What the relaxed density matrices get wrong

Example 1: disulfane with its S2–H4 bond stretched to 1.50 Å, in 6-31G

Disulfane (H₂S₂, SMILES SS, with its heavy atoms numbered from the left), with its S2–H4 bond stretched from 1.34 to 1.50 Å. Its nuclei are fixed at these points, in Å:
S1 −0.077 −0.043 −1.021
S2 −0.02 0.097 1.018
H3 1.144 0.445 −1.279
H4 0.406 −1.31 1.317
We keep 14 electrons in 20 localized RHF/6-31G orbitals, and freeze 20 core electrons. Filled in Hartree–Fock: 1 = sp(S1), 2 = p(S1), 3 = σ(S1–S2), 4 = σ(S1–H3), 5 = s(S2), 6 = p(S2), 7 = σ(S2–H4). Empty: 8 = σ*(S1–S2), 9 = σ*(S1–H3), 10 = σ*(S2–H4). Outer (empty, and beyond the valence shells): 11–14 = s, px, py, pz on S1; 15–18 = s, px, py, pz on S2; 19 = s on H3; 20 = s on H4.

H is the Hamiltonian in these orbitals, defined by its integrals rounded to doubles, and E₀ is its lowest singlet energy, in this finite basis and not the continuum. Energies are in millihartree, measured from the Hartree–Fock energy, rounded to −796.07824 hartree. Hartree–Fock means the solution that our iterations reach, which need not be the lowest. Bounds are proved, rounding errors included, and other numbers are only computed. The bounds are rounded outwards, and the windows between them come from the printed numbers. A solve can stop short of its optimum, usually by under 0.1 millihartree, so two solves of the same program can differ slightly.

A lower bound L comes from a semidefinite program that writes H − L as a sum of squares, plus terms that vanish at this electron number and spin. The P, Q and G conditions supply the squares O†O in which O is a sum of terms a_p a_q (P), of terms a†_p a†_q (Q), or of terms a†_p a_q and a constant (G). The T2′ condition supplies (C + u)†(C + u) + (C + v)(C + v)†, whose three-body parts cancel. Here C is a sum of cubic terms a†_p a_q a_r, and u and v are sums of single annihilators. We use the doublet part of T2′, in which C has spin ½ and is a sum of terms E_pq a_r, where E_pq = a†_p↑ a_q↑ + a†_p↓ a_q↓. The dual program minimizes the energy over one- and two-electron density matrices that give the vanishing terms a zero mean and no allowed square a negative one. No real state need have these relaxed density matrices. A square's mean is a quadratic form in its coefficients, so each condition says that this form's matrix has no negative eigenvalue. To write it, we normal-order the terms with respect to Hartree–Fock, and count distinct products of spin-orbital operators as orthonormal.

An upper bound comes from a trial state, for which we try two or more choices of orbitals and starting point, suggested by a rough solve with T2′, and keep the most promising. Apart from the bound, we compute the state's second-order perturbation correction, from a random sample of its terms if there are too many to sum. After the rough solve, each solve starts near the trial state's density matrices or from an earlier solution, so a relaxed value that hardly affects the lower bound can stay too close to the trial state's.

A selected-CI trial state of about 1.7 million determinants in localized orbitals gives E₀ ≤ −135.7, and second-order perturbation theory would lower its energy by 0.14. In the tables of lower bounds, each row adds its own conditions to P, Q and G. Some rows restrict the index triples pqr of C, but not u and v. Occupied means filled in Hartree–Fock, and outer orbitals are the empty ones beyond the valence shells. Before the bound comes the lowest eigenvalue of the added matrix at the relaxed density matrices of P, Q and G, in thousandths. A negative eigenvalue is a violation, and any above −0.05 is shown as 0.
conditions | T2′ triples | lowest eigenvalue | E₀ ≥ | window
(a) P, Q and G alone | 0 | – | −173.5 | 37.8
(b) T2′ with q or r occupied | 4620 | −20.4 | −142.0 | 6.3
(c) T2′ in full | 8000 | −23.7 | −136.8 | 1.1

To see how each relaxation gets below the truth, we compare its density matrices with the trial state's, which are themselves only approximate. Write H as its Hartree–Fock energy plus the Fock operator and the repulsion, both normal-ordered with respect to Hartree–Fock. The class (pq|rs) holds the repulsion's terms that move one electron from q to p and another from s to r, and their adjoints, where f is a filled spin orbital and e an empty one. These are their means.
part of H | trial state | (a) | (b) | (c)
Fock operator | 176.9 | 242.3 | 196.3 | 181.6
(fe|fe), double excitations | −265.4 | −341.3 | −278.2 | −268.0
(fe|ef), exchange between a hole and a particle | 45.3 | 64.5 | 48.9 | 45.8
(ff|ee), attraction between a hole and a particle | −183.2 | −443.0 | −230.3 | −189.6
(ff|ff), scattering of two holes | 50.5 | 168.9 | 68.2 | 52.2
(ee|ee), scattering of two particles | 47.8 | 151.7 | 63.3 | 49.5
(ff|fe), a hole making a particle–hole pair | −4.2 | −14.3 | −7.3 | −4.7
(ee|fe), a particle making a particle–hole pair | −3.3 | −2.2 | −2.7 | −3.7
total, before rounding | −135.7 | −173.5 | −141.9 | −136.8

The Fock operator charges for moving electrons. These are the changes in occupation from Hartree–Fock, in thousandths, for some of the orbitals.
orbital | trial state | (a) | (b) | (c)
1 sp(S1) | −21 | −31 | −23 | −22
2 p(S1) | −19 | −36 | −30 | −20
3 σ(S1–S2) | −41 | −48 | −41 | −42
4 σ(S1–H3) | −31 | −36 | −32 | −32
5 s(S2) | −22 | −32 | −24 | −23
6 p(S2) | −17 | −34 | −28 | −18
7 σ(S2–H4) | −46 | −52 | −47 | −47
8 σ*(S1–S2) | 50 | 65 | 58 | 51
9 σ*(S1–H3) | 33 | 42 | 38 | 34
10 σ*(S2–H4) | 52 | 62 | 57 | 53
11 outer s(S1) | 8 | 14 | 9 | 8
12 outer px(S1) | 6 | 11 | 8 | 7
19 outer s(H3) | 2.2 | 3.4 | 2.6 | 2.3

Next we sort the amplitudes ⟨a†_a↑ a†_b↓ a_j↓ a_i↑⟩ of the double excitations by their size in the trial state. The entries are the sums of their squares, in thousandths.
size (leaving out those under 0.0003) | number | trial state | (a) | (b) | (c)
over 0.03 | 11 | 44.0 | 54.2 | 45.1 | 44.3
0.01 to 0.03 | 100 | 25.3 | 48.0 | 28.9 | 25.9
0.003 to 0.01 | 341 | 10.9 | 31.8 | 13.1 | 11.3
0.001 to 0.003 | 963 | 3.15 | 18.6 | 4.43 | 3.33
0.0003 to 0.001 | 1924 | 0.67 | 8.5 | 0.99 | 0.73

Last, in each class, some of the single means that P, Q and G get most wrong. Each is of a†_p↑ a†_r↓ a_s↓ a_q↑, normal-ordered and in thousandths, and comes after its coefficient (pq|rs) in H.

Double excitations:
p,q,r,s | (pq|rs) | trial state | (a) | (b) | (c)
1,8,1,8: sp(S1), σ*(S1–S2), sp(S1), σ*(S1–S2) | 46 | −34.5 | −49.0 | −38.4 | −35.0
2,11,2,11: p(S1), outer s(S1), p(S1), outer s(S1) | 35 | −23.4 | −43.3 | −25.2 | −23.8
2,10,3,8: p(S1), σ*(S2–H4), σ(S1–S2), σ*(S1–S2) | 16 | −15.0 | −29.3 | −17.3 | −15.6
3,10,7,8: σ(S1–S2), σ*(S2–H4), σ(S2–H4), σ*(S1–S2) | −10 | 11.7 | 27.8 | 14.0 | 12.0
5,8,5,8: s(S2), σ*(S1–S2), s(S2), σ*(S1–S2) | 48 | −34.8 | −50.7 | −38.9 | −35.3
5,10,5,10: s(S2), σ*(S2–H4), s(S2), σ*(S2–H4) | 47 | −31.7 | −45.9 | −33.8 | −32.0
6,15,6,15: p(S2), outer s(S2), p(S2), outer s(S2) | 33 | −22.2 | −41.9 | −24.0 | −22.7

Exchange between a hole and a particle:
p,q,r,s | (pq|rs) | trial state | (a) | (b) | (c)
2,10,8,3: p(S1), σ*(S2–H4), σ*(S1–S2), σ(S1–S2) | 16 | 2.4 | 5.2 | 2.8 | 2.4
3,8,9,6: σ(S1–S2), σ*(S1–S2), σ*(S1–H3), p(S2) | 14 | 1.9 | 4.4 | 2.3 | 2.0

Attraction between a hole and a particle:
p,q,r,s | (pq|rs) | trial state | (a) | (b) | (c)
2,2,8,8: p(S1), p(S1), σ*(S1–S2), σ*(S1–S2) | 345 | −1.7 | −8.7 | −3.4 | −1.9
6,6,8,8: p(S2), p(S2), σ*(S1–S2), σ*(S1–S2) | 345 | −1.6 | −8.3 | −3.2 | −1.8
7,7,8,8: σ(S2–H4), σ(S2–H4), σ*(S1–S2), σ*(S1–S2) | 310 | −1.3 | −7.9 | −2.4 | −1.4

Scattering of two holes:
p,q,r,s | (pq|rs) | trial state | (a) | (b) | (c)
1,1,1,1: sp(S1), sp(S1), sp(S1), sp(S1) | 577 | 4.5 | 11.3 | 5.7 | 4.6
2,2,6,6: p(S1), p(S1), p(S2), p(S2) | 225 | 0.1 | 8.5 | 4.0 | 0.3
2,2,7,7: p(S1), p(S1), σ(S2–H4), σ(S2–H4) | 213 | 0.8 | 6.3 | 1.6 | 0.9
5,5,5,5: s(S2), s(S2), s(S2), s(S2) | 572 | 4.5 | 11.5 | 5.7 | 4.7

Scattering of two particles:
p,q,r,s | (pq|rs) | trial state | (a) | (b) | (c)
8,8,8,8: σ*(S1–S2), σ*(S1–S2), σ*(S1–S2), σ*(S1–S2) | 402 | 16.9 | 23.7 | 18.5 | 17.4
8,8,9,9: σ*(S1–S2), σ*(S1–S2), σ*(S1–H3), σ*(S1–H3) | 312 | 1.3 | 8.6 | 2.1 | 1.5
8,8,10,10: σ*(S1–S2), σ*(S1–S2), σ*(S2–H4), σ*(S2–H4) | 303 | 1.8 | 10.4 | 2.7 | 2.0

A hole making a particle–hole pair:
p,q,r,s | (pq|rs) | trial state | (a) | (b) | (c)
2,9,4,2: p(S1), σ*(S1–H3), σ(S1–H3), p(S1) | 20 | −0.2 | −1.7 | −0.5 | −0.2
6,6,7,10: p(S2), p(S2), σ(S2–H4), σ*(S2–H4) | 81 | −0.3 | −1.9 | −0.8 | −0.4

A particle making a particle–hole pair:
p,q,r,s | (pq|rs) | trial state | (a) | (b) | (c)
2,11,10,11: p(S1), outer s(S1), σ*(S2–H4), outer s(S1) | 2 | 0.3 | 1.2 | 0.4 | 0.4
7,10,8,8: σ(S2–H4), σ*(S2–H4), σ*(S1–S2), σ*(S1–S2) | 61 | −0.2 | 0.7 | −0.2 | −0.3

With P, Q and G alone, 12 of the 23 errors here that have a nonzero coefficient lower the energy. Over whole classes, that relaxation's errors are 65.4 in the Fock operator, −75.9 in the double excitations, 19.2 in the exchange, −259.8 + 118.4 + 103.9 = −37.5 in the attraction and scattering together, and −10.1 + 1.1 = −9.0 in the last two classes.

Example 2: ethanethiol with its C1–C2 bond stretched to 1.75 Å, in 6-31G

The definitions and methods carry over from above, with every symbol now referring to this example.

Ethanethiol (C₂H₆S, SMILES CCS, with its heavy atoms numbered from the left), with its C1–C2 bond stretched from 1.52 to 1.75 Å. Its nuclei are fixed at these points, in Å:
C1 0.069 0.475 −1.743
C2 −0.095 −0.701 −0.457
S 0.072 0.058 1.199
H4 1.022 0.994 −1.663
H5 0.025 −0.025 −2.708
H6 −0.731 1.211 −1.697
H7 0.701 −1.444 −0.498
H8 −1.058 −1.21 −0.496
H9 −0.952 0.9 1.071
We keep 20 electrons in 36 localized RHF/6-31G orbitals, and freeze 14 core electrons. Filled in Hartree–Fock: 1 = σ(C1–C2), 2 = σ(C1–H4), 3 = σ(C1–H5), 4 = σ(C1–H6), 5 = σ(C2–S), 6 = σ(C2–H7), 7 = σ(C2–H8), 8 = sp(S), 9 = p(S), 10 = σ(S–H9). Empty: 11 = σ*(C1–C2), 12 = σ*(C1–H4), 13 = σ*(C1–H5), 14 = σ*(C1–H6), 15 = σ*(C2–S), 16 = σ*(C2–H7), 17 = σ*(C2–H8), 18 = σ*(S–H9). Outer (empty, and beyond the valence shells): 19–22 = s, px, py, pz on C1; 23–26 = s, px, py, pz on C2; 27–30 = s, px, py, pz on S; 31 = s on H4; 32 = s on H5; 33 = s on H6; 34 = s on H7; 35 = s on H8; 36 = s on H9.

Energies are in millihartree, measured from the Hartree–Fock energy, rounded to −476.64563 hartree.

The T1 condition supplies C†C + CC† with C a sum of terms a_p a_q a_r. For a singlet, T1 and T2′ each split by the spin of C, into a doublet and a quartet part. The quartet part of T2′ has no u or v, so it is plain T2.

A selected-CI trial state of about 1.9 million determinants in localized orbitals gives E₀ ≤ −285.2, and second-order perturbation theory would lower its energy by 5.0. In the tables of lower bounds, each row adds its own conditions to P, Q and G. T2′ there means its doublet part.
conditions | T2′ triples | lowest eigenvalue | E₀ ≥ | window
(a) P, Q and G alone | 0 | – | −382.1 | 96.9
(b) T1 | – | −11.8 | −356.4 | 71.2
(c) T2′ with q or r occupied | 22320 | −34.6 | −303.5 | 18.3
(d) T2′ in full | 46656 | −42.8 | −292.3 | 7.1

part of H | trial state | (a) | (b) | (c) | (d)
Fock operator | 345.6 | 504.4 | 471.8 | 403.6 | 372.9
(fe|fe), double excitations | −551.6 | −754.4 | −703.6 | −596.5 | −573.5
(fe|ef), exchange between a hole and a particle | 91.5 | 145.6 | 131.3 | 104.3 | 97.5
(ff|ee), attraction between a hole and a particle | −338.5 | −1090.8 | −951.1 | −473.3 | −369.8
(ff|ff), scattering of two holes | 88.1 | 421.1 | 376.3 | 137.8 | 96.9
(ee|ee), scattering of two particles | 93.1 | 420.0 | 346.1 | 140.6 | 101.6
(ff|fe), a hole making a particle–hole pair | 0.1 | −13.3 | −21.2 | −5.1 | −1.5
(ee|fe), a particle making a particle–hole pair | −13.5 | −14.8 | −5.8 | −14.7 | −16.2
total, before rounding | −285.2 | −382.0 | −356.3 | −303.3 | −292.1

These are the changes in occupation from Hartree–Fock, in thousandths, for some of the orbitals.
orbital | trial state | (a) | (b) | (c) | (d)
1 σ(C1–C2) | −49 | −67 | −66 | −56 | −53
2 σ(C1–H4) | −28 | −39 | −37 | −31 | −31
5 σ(C2–S) | −39 | −52 | −50 | −42 | −42
6 σ(C2–H7) | −29 | −41 | −39 | −32 | −31
8 sp(S) | −19 | −34 | −31 | −23 | −22
9 p(S) | −17 | −56 | −46 | −51 | −20
10 σ(S–H9) | −30 | −37 | −37 | −32 | −32
11 σ*(C1–C2) | 45 | 62 | 60 | 54 | 48
12 σ*(C1–H4) | 22 | 32 | 28 | 25 | 23
15 σ*(C2–S) | 40 | 57 | 58 | 50 | 43
16 σ*(C2–H7) | 23 | 34 | 29 | 27 | 24
18 σ*(S–H9) | 31 | 41 | 42 | 36 | 33
19 outer s(C1) | 1.5 | 2.3 | 2.5 | 1.8 | 1.7
20 outer px(C1) | 4.3 | 7.0 | 7.1 | 5.5 | 4.9
27 outer s(S) | 7 | 14 | 12 | 9 | 8
28 outer px(S) | 7 | 12 | 10 | 9 | 8
31 outer s(H4) | 2.7 | 4.4 | 4.8 | 3.4 | 3.0

Next we sort the amplitudes ⟨a†_a↑ a†_b↓ a_j↓ a_i↑⟩ of the double excitations by their size in the trial state.
size (leaving out those under 0.0003) | number | trial state | (a) | (b) | (c) | (d)
over 0.03 | 9 | 63.5 | 94.0 | 78.5 | 67.4 | 64.6
0.01 to 0.03 | 103 | 29.1 | 50.6 | 46.7 | 33.5 | 31.2
0.003 to 0.01 | 754 | 22.5 | 81.8 | 52.2 | 29.2 | 25.3
0.001 to 0.003 | 2458 | 7.25 | 43.2 | 26.9 | 12.0 | 9.07
0.0003 to 0.001 | 7441 | 2.39 | 25.1 | 16.5 | 4.50 | 3.38

Last, in each class, some of the single means that P, Q and G get most wrong.

Double excitations:
p,q,r,s | (pq|rs) | trial state | (a) | (b) | (c) | (d)
1,14,3,12: σ(C1–C2), σ*(C1–H6), σ(C1–H5), σ*(C1–H4) | −9 | 4.8 | 26.0 | 15.3 | 7.0 | 5.3
1,16,5,17: σ(C1–C2), σ*(C2–H7), σ(C2–S), σ*(C2–H8) | −9 | 4.4 | 24.8 | 15.0 | 6.4 | 5.0
1,15,6,17: σ(C1–C2), σ*(C2–S), σ(C2–H7), σ*(C2–H8) | −9 | 5.4 | 27.2 | 15.7 | 8.6 | 6.0
1,15,7,16: σ(C1–C2), σ*(C2–S), σ(C2–H8), σ*(C2–H7) | −9 | 5.4 | 26.9 | 15.7 | 8.5 | 6.0
2,12,2,12: σ(C1–H4), σ*(C1–H4), σ(C1–H4), σ*(C1–H4) | 157 | −82.4 | −102.3 | −92.3 | −85.1 | −83.0
3,13,3,13: σ(C1–H5), σ*(C1–H5), σ(C1–H5), σ*(C1–H5) | 157 | −82.4 | −102.7 | −92.7 | −85.3 | −83.1
3,11,4,12: σ(C1–H5), σ*(C1–C2), σ(C1–H6), σ*(C1–H4) | −10 | 5.5 | 27.7 | 14.5 | 8.9 | 6.2
6,11,7,15: σ(C2–H7), σ*(C1–C2), σ(C2–H8), σ*(C2–S) | 10 | −5.8 | −28.6 | −14.9 | −10.3 | −6.5

Exchange between a hole and a particle:
p,q,r,s | (pq|rs) | trial state | (a) | (b) | (c) | (d)
1,11,15,3: σ(C1–C2), σ*(C1–C2), σ*(C2–S), σ(C1–H5) | 10 | 1.0 | 2.9 | 2.0 | 1.3 | 1.1
5,15,11,9: σ(C2–S), σ*(C2–S), σ*(C1–C2), p(S) | −13 | −1.4 | −3.7 | −2.7 | −1.8 | −1.6
9,11,11,9: p(S), σ*(C1–C2), σ*(C1–C2), p(S) | 4 | 0.4 | 2.4 | 0.9 | 1.4 | 0.5
9,16,16,9: p(S), σ*(C2–H7), σ*(C2–H7), p(S) | 0 | 0.0 | 1.8 | 0.3 | 0.5 | 0.0

Attraction between a hole and a particle:
p,q,r,s | (pq|rs) | trial state | (a) | (b) | (c) | (d)
1,1,15,15: σ(C1–C2), σ(C1–C2), σ*(C2–S), σ*(C2–S) | 365 | −1.7 | −10.9 | −9.4 | −3.4 | −1.9
6,6,15,15: σ(C2–H7), σ(C2–H7), σ*(C2–S), σ*(C2–S) | 396 | −1.3 | −9.8 | −7.1 | −2.7 | −1.5
7,7,15,15: σ(C2–H8), σ(C2–H8), σ*(C2–S), σ*(C2–S) | 394 | −1.3 | −9.8 | −7.0 | −2.7 | −1.5
9,9,15,15: p(S), p(S), σ*(C2–S), σ*(C2–S) | 362 | −1.2 | −9.4 | −7.7 | −3.4 | −1.6

Scattering of two holes:
p,q,r,s | (pq|rs) | trial state | (a) | (b) | (c) | (d)
1,1,1,1: σ(C1–C2), σ(C1–C2), σ(C1–C2), σ(C1–C2) | 601 | 13.6 | 22.6 | 22.0 | 15.0 | 14.1
6,6,9,9: σ(C2–H7), σ(C2–H7), p(S), p(S) | 229 | 0.1 | 8.3 | 5.3 | 2.0 | 0.3
7,7,7,7: σ(C2–H8), σ(C2–H8), σ(C2–H8), σ(C2–H8) | 691 | 8.8 | 16.9 | 15.0 | 9.9 | 9.1
8,8,8,8: sp(S), sp(S), sp(S), sp(S) | 574 | 4.3 | 12.3 | 10.1 | 5.7 | 4.7

Scattering of two particles:
p,q,r,s | (pq|rs) | trial state | (a) | (b) | (c) | (d)
11,11,11,11: σ*(C1–C2), σ*(C1–C2), σ*(C1–C2), σ*(C1–C2) | 577 | 13.4 | 22.3 | 19.0 | 15.9 | 13.9
11,11,15,15: σ*(C1–C2), σ*(C1–C2), σ*(C2–S), σ*(C2–S) | 371 | 1.7 | 10.8 | 8.6 | 2.7 | 2.0
15,15,15,15: σ*(C2–S), σ*(C2–S), σ*(C2–S), σ*(C2–S) | 501 | 11.4 | 20.0 | 18.6 | 13.9 | 12.0

A hole making a particle–hole pair:
p,q,r,s | (pq|rs) | trial state | (a) | (b) | (c) | (d)
1,9,15,5: σ(C1–C2), p(S), σ*(C2–S), σ(C2–S) | 2 | −0.2 | −1.6 | −1.1 | −0.7 | −0.3
5,15,9,9: σ(C2–S), σ*(C2–S), p(S), p(S) | −77 | 0.3 | 2.9 | 2.0 | 1.6 | 0.5
8,9,9,18: sp(S), p(S), p(S), σ*(S–H9) | 15 | −0.1 | −1.5 | −0.7 | −0.3 | −0.1
9,18,10,9: p(S), σ*(S–H9), σ(S–H9), p(S) | 20 | −0.1 | −2.8 | −1.2 | −1.0 | −0.2

A particle making a particle–hole pair:
p,q,r,s | (pq|rs) | trial state | (a) | (b) | (c) | (d)
3,15,11,11: σ(C1–H5), σ*(C2–S), σ*(C1–C2), σ*(C1–C2) | 2 | 0.1 | −1.0 | 0.0 | 0.0 | 0.0
10,18,11,11: σ(S–H9), σ*(S–H9), σ*(C1–C2), σ*(C1–C2) | 13 | 0.0 | 1.1 | 0.8 | 0.2 | 0.1
10,18,15,15: σ(S–H9), σ*(S–H9), σ*(C2–S), σ*(C2–S) | 58 | 0.0 | 0.9 | 0.6 | 0.0 | 0.0

With P, Q and G alone, 17 of the 29 errors here that have a nonzero coefficient lower the energy. Over whole classes, that relaxation's errors are 158.8 in the Fock operator, −202.8 in the double excitations, 54.1 in the exchange, −752.3 + 333.0 + 326.9 = −92.4 in the attraction and scattering together, and −13.4 − 1.3 = −14.7 in the last two classes.

Example 3: hydrogen thioperoxide with its H3–O–S–H4 dihedral at 180°, in 6-31+G

The definitions and methods carry over from above, with every symbol now referring to this example.

Hydrogen thioperoxide (H₂OS, SMILES OS), turned about its O–S bond so that the dihedral H3–O–S–H4 is 180° (from 103°). Its nuclei are fixed at these points, in Å:
O −0.019 0.137 −1.071
S 0.013 −0.099 0.572
H3 0.082 −0.709 −1.522
H4 −0.142 1.19 0.93
We keep 14 electrons in 28 localized RHF/6-31+G orbitals, and freeze 12 core electrons. Filled in Hartree–Fock: 1 = sp(O), 2 = p(O), 3 = σ(O–S), 4 = σ(O–H3), 5 = sp(S), 6 = p(S), 7 = σ(S–H4). Empty: 8 = σ*(O–S), 9 = σ*(O–H3), 10 = σ*(S–H4). Outer (empty, and beyond the valence shells): 11–18 = s, s′, px, py, pz, px′, py′, pz′ on O; 19–26 = s, s′, px, py, pz, px′, py′, pz′ on S; 27 = s on H3; 28 = s on H4.

Energies are in millihartree, measured from the Hartree–Fock energy, rounded to −473.41302 hartree.

The T1 condition supplies C†C + CC† with C a sum of terms a_p a_q a_r. For a singlet, T1 and T2′ each split by the spin of C, into a doublet and a quartet part. The quartet part of T2′ has no u or v, so it is plain T2.

A selected-CI trial state of about 1.8 million determinants in natural orbitals gives E₀ ≤ −201.8, and second-order perturbation theory would lower its energy by 0.55. In the tables of lower bounds, each row adds its own conditions to P, Q and G. T2′ there means its doublet part.
conditions | T2′ triples | lowest eigenvalue | E₀ ≥ | window
(a) P, Q and G alone | 0 | – | −248.4 | 46.6
(b) T2 quartet | – | −6.6 | −231.2 | 29.4
(c) T2′ with q and r occupied | 1372 | −13.2 | −233.7 | 31.9
(d) T2′ in full | 21952 | −23.1 | −203.5 | 1.7

part of H | trial state | (a) | (b) | (c) | (d)
Fock operator | 237.4 | 323.1 | 304.2 | 320.7 | 244.6
(fe|fe), double excitations | −398.3 | −492.6 | −458.3 | −458.1 | −402.7
(fe|ef), exchange between a hole and a particle | 80.5 | 104.7 | 95.8 | 101.8 | 81.5
(ff|ee), attraction between a hole and a particle | −228.8 | −541.5 | −454.6 | −506.4 | −238.0
(ff|ff), scattering of two holes | 63.0 | 203.6 | 161.3 | 181.7 | 65.6
(ee|ee), scattering of two particles | 57.3 | 180.1 | 142.9 | 163.9 | 59.8
(ff|fe), a hole making a particle–hole pair | −8.7 | −23.5 | −20.2 | −23.4 | −9.3
(ee|fe), a particle making a particle–hole pair | −4.2 | −2.3 | −2.3 | −13.7 | −4.6
total, before rounding | −201.8 | −248.4 | −231.1 | −233.7 | −203.3

These are the changes in occupation from Hartree–Fock, in thousandths, for some of the orbitals.
orbital | trial state | (a) | (b) | (c) | (d)
1 sp(O) | −23 | −34 | −32 | −31 | −24
2 p(O) | −25 | −44 | −41 | −54 | −26
3 σ(O–S) | −43 | −51 | −48 | −48 | −44
4 σ(O–H3) | −27 | −32 | −32 | −29 | −28
5 sp(S) | −22 | −33 | −31 | −30 | −23
6 p(S) | −18 | −44 | −40 | −61 | −20
7 σ(S–H4) | −31 | −36 | −36 | −33 | −31
8 σ*(O–S) | 50 | 72 | 71 | 82 | 52
9 σ*(O–H3) | 25 | 34 | 34 | 36 | 26
10 σ*(S–H4) | 32 | 42 | 42 | 47 | 33
11 outer s(O) | 7 | 11 | 10 | 11 | 8
13 outer px(O) | 19 | 23 | 23 | 24 | 19
19 outer s(S) | 7 | 13 | 11 | 11 | 7
21 outer px(S) | 11 | 17 | 15 | 16 | 11
27 outer s(H3) | 1.6 | 3.1 | 2.7 | 2.9 | 1.7

Next we sort the amplitudes ⟨a†_a↑ a†_b↓ a_j↓ a_i↑⟩ of the double excitations by their size in the trial state.
size (leaving out those under 0.0003) | number | trial state | (a) | (b) | (c) | (d)
over 0.03 | 8 | 31.0 | 40.9 | 36.5 | 38.9 | 31.4
0.01 to 0.03 | 92 | 26.4 | 42.2 | 36.8 | 37.3 | 27.1
0.003 to 0.01 | 539 | 15.0 | 40.2 | 27.7 | 27.3 | 15.6
0.001 to 0.003 | 1553 | 4.79 | 20.3 | 11.9 | 10.6 | 5.06
0.0003 to 0.001 | 3201 | 1.11 | 8.75 | 4.30 | 2.92 | 1.19

Last, in each class, some of the single means that P, Q and G get most wrong.

Double excitations:
p,q,r,s | (pq|rs) | trial state | (a) | (b) | (c) | (d)
1,8,1,9: sp(O), σ*(O–S), sp(O), σ*(O–H3) | −23 | 9.7 | 25.6 | 18.1 | 21.3 | 10.2
1,8,4,8: sp(O), σ*(O–S), σ(O–H3), σ*(O–S) | 12 | −2.7 | −18.0 | −6.9 | −11.8 | −2.6
4,9,4,9: σ(O–H3), σ*(O–H3), σ(O–H3), σ*(O–H3) | 178 | −74.4 | −88.5 | −81.2 | −84.9 | −74.8
6,8,6,8: p(S), σ*(O–S), p(S), σ*(O–S) | 22 | −28.8 | −48.5 | −47.0 | −41.6 | −30.4
10,3,8,7: σ*(S–H4), σ(O–S), σ*(O–S), σ(S–H4) | −10 | 9.2 | 23.7 | 13.8 | 19.6 | 9.5

Exchange between a hole and a particle:
p,q,r,s | (pq|rs) | trial state | (a) | (b) | (c) | (d)
5,8,13,6: sp(S), σ*(O–S), outer px(O), p(S) | −9 | −0.6 | −2.1 | −1.4 | −1.5 | −0.6
6,8,8,6: p(S), σ*(O–S), σ*(O–S), p(S) | 22 | −0.1 | −1.7 | 0.1 | −1.2 | −0.2
7,10,8,3: σ(S–H4), σ*(S–H4), σ*(O–S), σ(O–S) | −22 | −0.9 | 0.7 | −0.7 | −0.1 | −0.8
8,1,4,10: σ*(O–S), sp(O), σ(O–H3), σ*(S–H4) | −4 | −0.3 | −1.9 | −0.8 | −1.8 | −0.4

Attraction between a hole and a particle:
p,q,r,s | (pq|rs) | trial state | (a) | (b) | (c) | (d)
2,2,8,8: p(O), p(O), σ*(O–S), σ*(O–S) | 484 | −2.2 | −8.0 | −7.3 | −10.1 | −2.4
6,6,8,8: p(S), p(S), σ*(O–S), σ*(O–S) | 388 | −1.9 | −12.3 | −10.0 | −14.6 | −2.3
7,7,8,8: σ(S–H4), σ(S–H4), σ*(O–S), σ*(O–S) | 360 | −0.9 | −7.1 | −6.5 | −7.3 | −1.0
8,8,5,5: σ*(O–S), σ*(O–S), sp(S), sp(S) | 407 | −3.8 | −10.6 | −9.7 | −9.5 | −4.1

Scattering of two holes:
p,q,r,s | (pq|rs) | trial state | (a) | (b) | (c) | (d)
1,1,6,6: sp(O), sp(O), p(S), p(S) | 257 | 0.2 | 5.9 | 4.7 | 6.1 | 0.4
2,2,6,6: p(O), p(O), p(S), p(S) | 273 | 0.4 | 7.8 | 6.6 | 11.1 | 0.5
3,3,6,6: σ(O–S), σ(O–S), p(S), p(S) | 367 | 0.8 | 6.8 | 4.9 | 7.0 | 1.0
5,5,5,5: sp(S), sp(S), sp(S), sp(S) | 580 | 5.4 | 12.5 | 9.5 | 10.6 | 5.6

Scattering of two particles:
p,q,r,s | (pq|rs) | trial state | (a) | (b) | (c) | (d)
8,8,8,8: σ*(O–S), σ*(O–S), σ*(O–S), σ*(O–S) | 507 | 15.6 | 25.0 | 24.0 | 24.8 | 16.2
10,10,8,8: σ*(S–H4), σ*(S–H4), σ*(O–S), σ*(O–S) | 349 | 1.3 | 8.8 | 7.5 | 9.8 | 1.4

A hole making a particle–hole pair:
p,q,r,s | (pq|rs) | trial state | (a) | (b) | (c) | (d)
2,8,3,2: p(O), σ*(O–S), σ(O–S), p(O) | 25 | −0.3 | −1.8 | −1.3 | −2.8 | −0.3
3,6,6,8: σ(O–S), p(S), p(S), σ*(O–S) | −16 | 0.1 | 1.7 | 1.1 | 2.8 | 0.2
6,6,10,7: p(S), p(S), σ*(S–H4), σ(S–H4) | 77 | −0.4 | −2.1 | −1.4 | −2.3 | −0.5
10,1,2,6: σ*(S–H4), sp(O), p(O), p(S) | 0 | 0.0 | 1.4 | 0.3 | 0.5 | 0.0

A particle making a particle–hole pair:
p,q,r,s | (pq|rs) | trial state | (a) | (b) | (c) | (d)
3,9,8,9: σ(O–S), σ*(O–H3), σ*(O–S), σ*(O–H3) | 15 | −0.1 | −1.4 | −0.7 | −1.7 | −0.1
5,14,8,10: sp(S), outer py(O), σ*(O–S), σ*(S–H4) | 1 | 0.0 | 0.9 | 0.1 | 1.0 | 0.0

With P, Q and G alone, 15 of the 24 errors here that have a nonzero coefficient lower the energy. Over whole classes, that relaxation's errors are 85.7 in the Fock operator, −94.3 in the double excitations, 24.2 in the exchange, −312.7 + 140.6 + 122.8 = −49.3 in the attraction and scattering together, and −14.8 + 1.9 = −12.9 in the last two classes.